Bounds on the magnetization of the Kondo lattice model on the chain of corner-sharing tetrahedra at n = 1/3

Spin-½ electrons move on an infinite one-dimensional lattice with sites A, B and C in each cell. Each site i also has a localized spin ½, labelled i′. Each cell's bonds, with the far end's cell offset in brackets, are of three types:
  α: A–B, A–C, B–A(1), C–A(1)
  β: B–C
  γ: A–A(1)
Coordination numbers are 6 for A, and 3 for B and C.

  H = −Σ_bonds t T_ij + Σ_sites J_K S_i·S_i′,

with T_ij = Σ_σ (c†_iσ c_jσ + h.c.), n_i = n_i↑ + n_i↓ and S_i the spin at i. Here t = 1 and J_K = −8. There are n = 1/3 electrons per site, or 1 per cell. Let m be twice the total Sᶻ per site, and e(m) the lowest energy per site at that m. How large can m be in a ground state, with and without a field term −b m?

Bounds are rounded outwards (lower ones down, upper ones up), the lines' intercepts down and trial values Φ up; a tiny safety margin can shift even round values. Percentages come from the printed numbers, and the percentage of saturation is rounded up.

Lower bounds come from Anderson's argument. In a symmetry-averaged state equivalent terms have equal means, so one cell of H − μ Σ n_i − 2bSᶻ has the same mean as any cluster operator h with the same total coefficient for each type of term. That mean is at least the lowest level of h over all particle numbers, or the sum of these if several clusters share h. The equivalent sites are B ~ C. The coefficients are optimized on the sites A0 B0 C0 (I) and A0 B0 A1 (II), and then on A0 B0 C0 A1 B1, there with T_ij and S_i·S_j allowed on further pairs, in 9 s a point. Sites are named by position, so B1 is site B of cell 1. Upper bounds are from matrix-product states of bond dimension up to 56. The gap between the two is given relative to the energy 0.979 that the lowest trial state gains over uncorrelated sites, filled at random so as to minimize just the on-site terms. These have energy −0.667.

At m = 10/9, with sites numbered from 1 as listed, the coefficients on three sites, at μ = −4.28 and b = 0, round to
  h on I = −T_23 + 2(n_2 + n_3)/2.
  h on II = −4(T_12 + T_23)/2 − T_13 − 8(S_1·S_1′ + S_3·S_3′)/2 − 16 S_2·S_2′ + 4.28(n_1 + n_3)/2 + 6.56 n_2.
With 0, 1, 2, … electrons the lowest levels are about 0.000, 0.000, 0.000, 0.000, 0.000, 2.00, 4.00 on I; 0.00, −1.726, −1.730, 0.75, 4.82, 10.26, 21.68 on II. The proved minima give e ≥ [−0.0001 − 1.7300 − 4.28]/3 ≥ −2.004. A separate certificate, not shown, has less rounded coefficients, and its own minima over all particle numbers give −2.003.

The table's other lower bounds, including all those on 5 sites, come from separate certificates that are not shown. Unless stated otherwise, what follows uses the better lower bound in each row. Full polarization is m = 4/3. Each certificate holds at every m, as a line of slope b below e(m).
m | lower bound, 3 sites | lower bound, 5 sites | upper bound | gap | the better bound's line
0 | −2.003 | −1.844 | −1.646 | 20% | −1.844
1/3 | −2.003 | −1.843 | −1.642 | 21% | −1.846 + 0.009m
2/3 | −2.003 | −1.835 | −1.640 | 20% | −1.856 + 0.031m
8/9 | −2.003 | −1.821 | −1.634 | 19% | −1.921 + 0.112m
1 | −2.003 | −1.807 | −1.630 | 18% | −1.948 + 0.141m
10/9 | −2.003 | −1.759 | −1.622 | 14% | −2.521 + 0.685m
4/3 | −2.001 | −1.563 | −1.540 | 2.3% | –
At full polarization any large enough b will do, so no line is listed.

Without a field, no line may lie above a trial energy at the ground state's m. Here the state with m = 0 reaches −1.646, so m ≤ (−1.646 + 2.521)/0.685 ≤ 1.28. That is 96% of saturation at most. By convexity and spin reversal e(0) is the minimum, so full polarization costs at least −1.563 + 1.646 = 0.083 and at most −1.540 + 1.844 = 0.304 per site. To beat the state with m = 10/9, saturation needs b ≥ (−1.563 + 1.622)/(2/9) ≥ 0.265.

In a field, m minimizes e − bm. A line a + sm and a trial value Φ of e − bm then require a + (s − b)m ≤ Φ.
  At b = 0.3 the state with m = 10/9 reaches −1.955, so m ≥ (−1.955 + 1.846)/(0.009 − 0.3) ≥ 0.37.
  At b = 0.4 the state with m = 4/3 reaches −2.073, so m ≥ (−2.073 + 1.856)/(0.031 − 0.4) ≥ 0.58.
  At b = 0.5 the state with m = 4/3 reaches −2.206, so m ≥ (−2.206 + 1.856)/(0.031 − 0.5) ≥ 0.74.
  At b = 0.1 the table's lines give no useful limit on m.

Convexity also brackets the field that holds a given m between chords (lower limits under 0.01 are left out):
  m = 1/3: b ≤ (−1.622 + 1.843)/(7/9) ≤ 0.29
  m = 2/3: b ≤ (−1.540 + 1.835)/(2/3) ≤ 0.45
  m = 8/9: b ≤ (−1.540 + 1.821)/(4/9) ≤ 0.64
  m = 1: b ≤ (−1.540 + 1.807)/(1/3) ≤ 0.81
  m = 10/9: b ≤ (−1.540 + 1.759)/(2/9) ≤ 0.99